Testing whether energies add for a linear rotor in an axial field

(a) A linear rotor has H = L² + V with V = 4 cos θ − 4 cos²θ, in units of its rotational constant. E₀ is its lowest energy. The ground state has no node, so work among functions of θ alone. Here ∇²ψ = ψ″ + ψ′ cot θ, with weight sin θ. With c = cos θ ∈ [−1, 1], V = 4c − 4c². Let e₁ and e₂ be the corresponding energies with V replaced by V₁ = −4c² and by V₂ = 4c. Prove or refute the claim E₀ ≥ e₁ + e₂.
(b) As in (a), with V = 4 cos θ − 6 cos²θ (which becomes 4c − 6c²) and V₁ = −6c².
(c) As in (a), with V = 4 cos θ − 10 cos²θ (which becomes 4c − 10c²) and V₁ = −10c².

Bounds are rounded outwards (lower ones down, upper ones up). Percentages and bounds on e₁ + e₂ come from the rounded numbers as printed.

(a) Adding the two Hamiltonians counts the kinetic energy twice, so the claim is not automatic. For real W(θ), integrating ‖ψ′ + Wψ‖² by parts gives H = A†A + U, with A = d/dθ + W and U = V + div W − W², where div W = W′ + W cot θ. As A†A ≥ 0, H ≥ inf U, and a number lies under U if the difference can be written with no negative term.

For V₁. With W = ac sin θ, U = a²c⁴ + (−a² + 3a − 4)c² − a, and inf U is largest near a = 1.28. For W = (4c/3) sin θ,
  div W = 4c² − 4/3 and W² = 16c²/9 − 16c⁴/9
  U = 16c⁴/9 − 16c²/9 − 4/3
  U + 16/9 = 16c⁴/9 − 16c²/9 + 4/9 = (16/9)(c² − 1/2)² ≥ 0
so e₁ ≥ −16/9 > −1.78.

For V₂. With W = a sin θ, U = a²c² + (2a + 4)c − a², and inf U is largest near a = −1.14. For W = −(6/5) sin θ,
  div W = −12c/5 and W² = 36/25 − 36c²/25
  U = 36c²/25 + 8c/5 − 36/25
  U + 424/225 = 36c²/25 + 8c/5 + 4/9 = (36/25)(c + 5/9)² ≥ 0
so e₂ ≥ −424/225 > −1.89.

For V. Take ψ = 1 − 3c + 3c², so that ψ′ = (3 − 6c) sin θ. Averaging over the normalized measure, ⟨cⁿ⁺²⟩/⟨cⁿ⟩ = (n + 1)/(n + 3) and odd moments vanish, so ⟨c²⟩ = 1/3, ⟨c⁴⟩ = 1/5 and ⟨c⁶⟩ = 1/7. Then
  norm = ⟨9c⁴ − 18c³ + 15c² − 6c + 1⟩ = 9/5 + 5 + 1 = 39/5
  kinetic = ⟨−36c⁴ + 36c³ + 27c² − 36c + 9⟩ = −36/5 + 9 + 9 = 54/5
  potential = ⟨−36c⁶ + 108c⁵ − 132c⁴ + 84c³ − 28c² + 4c⟩ = −36/7 − 132/5 − 28/3 = −4292/105
and E₀ ≤ (54/5 − 4292/105)/(39/5) = −3158/819 < −3.85.

So E₀ ≤ −3.85 < −3.67 ≤ e₁ + e₂, and the claim is false. Numerically (uncertified) e₁ ≈ −1.594, e₂ ≈ −1.705 and E₀ ≈ −4.000, so the sum is off by 18% of the zero-point energy (4.00).

(b) For V₁. With W = ac sin θ, U = a²c⁴ + (−a² + 3a − 6)c² − a, and inf U is largest near a = 1.77. For W = (5c/3) sin θ,
  div W = 5c² − 5/3 and W² = 25c²/9 − 25c⁴/9
  U = 25c⁴/9 − 34c²/9 − 5/3
  U + 664/225 = 25c⁴/9 − 34c²/9 + 289/225 = (25/9)(c² − 17/25)² ≥ 0
so e₁ ≥ −664/225 > −2.96.

For V₂. With W = a sin θ, U = a²c² + (2a + 4)c − a², and inf U is largest near a = −1.14. For W = −(5/4) sin θ,
  div W = −5c/2 and W² = 25/16 − 25c²/16
  U = 25c²/16 + 3c/2 − 25/16
  U + 77/40 = 25c²/16 + 3c/2 + 29/80 = (25/16)(c + 12/25)² + 1/400 ≥ 0
so e₂ ≥ −77/40 > −1.93.

For V. Take ψ = 1 − 4c + 4c², so that ψ′ = (4 − 8c) sin θ. Averaging over the normalized measure, ⟨cⁿ⁺²⟩/⟨cⁿ⟩ = (n + 1)/(n + 3) and odd moments vanish, so ⟨c²⟩ = 1/3, ⟨c⁴⟩ = 1/5 and ⟨c⁶⟩ = 1/7. Then
  norm = ⟨16c⁴ − 32c³ + 24c² − 8c + 1⟩ = 16/5 + 8 + 1 = 61/5
  kinetic = ⟨−64c⁴ + 64c³ + 48c² − 64c + 16⟩ = −64/5 + 16 + 16 = 96/5
  potential = ⟨−96c⁶ + 256c⁵ − 272c⁴ + 144c³ − 38c² + 4c⟩ = −96/7 − 272/5 − 38/3 = −8482/105
and E₀ ≤ (96/5 − 8482/105)/(61/5) = −106/21 < −5.04.

So E₀ ≤ −5.04 < −4.89 ≤ e₁ + e₂, and the claim is false. Numerically (uncertified) e₁ ≈ −2.600, e₂ ≈ −1.705 and E₀ ≈ −5.289, so the sum is off by 21% of the zero-point energy (4.71).

(c) For V₁. With W = (bc³ + ac) sin θ, U = b²c⁸ + (2ab − b²)c⁶ + (a² − 2ab + 5b)c⁴ + (−a² + 3a − 3b − 10)c² − a, and inf U is largest near a = 3.53 and b = −1.11. For W = (7c/2 − c³) sin θ,
  div W = −5c⁴ + 27c²/2 − 7/2 and W² = −c⁸ + 8c⁶ − 77c⁴/4 + 49c²/4
  U = c⁸ − 8c⁶ + 57c⁴/4 − 35c²/4 − 7/2
  U + 21/4 = c⁸ − 8c⁶ + 57c⁴/4 − 35c²/4 + 7/4 = (c² − 1/2)²[(1 − c²)(6 − c²) + 1] ≥ 0
so e₁ ≥ −21/4 = −5.25.

For V₂. With W = a sin θ, U = a²c² + (2a + 4)c − a², and inf U is largest near a = −1.14. For W = −(5/4) sin θ,
  div W = −5c/2 and W² = 25/16 − 25c²/16
  U = 25c²/16 + 3c/2 − 25/16
  U + 77/40 = 25c²/16 + 3c/2 + 29/80 = (25/16)(c + 12/25)² + 1/400 ≥ 0
so e₂ ≥ −77/40 > −1.93.

For V. Take ψ = 1 − 6c + 7c², so that ψ′ = (6 − 14c) sin θ. Averaging over the normalized measure, ⟨cⁿ⁺²⟩/⟨cⁿ⟩ = (n + 1)/(n + 3) and odd moments vanish, so ⟨c²⟩ = 1/3, ⟨c⁴⟩ = 1/5 and ⟨c⁶⟩ = 1/7. Then
  norm = ⟨49c⁴ − 84c³ + 50c² − 12c + 1⟩ = 49/5 + 50/3 + 1 = 412/15
  kinetic = ⟨−196c⁴ + 168c³ + 160c² − 168c + 36⟩ = −196/5 + 160/3 + 36 = 752/15
  potential = ⟨−490c⁶ + 1036c⁵ − 836c⁴ + 320c³ − 58c² + 4c⟩ = −70 − 836/5 − 58/3 = −3848/15
and E₀ ≤ (752/15 − 3848/15)/(412/15) = −774/103 < −7.51.

So E₀ ≤ −7.51 < −7.18 ≤ e₁ + e₂, and the claim is false. Numerically (uncertified) e₁ ≈ −4.977, e₂ ≈ −1.705 and E₀ ≈ −8.057, so the sum is off by 23% of the zero-point energy (5.94).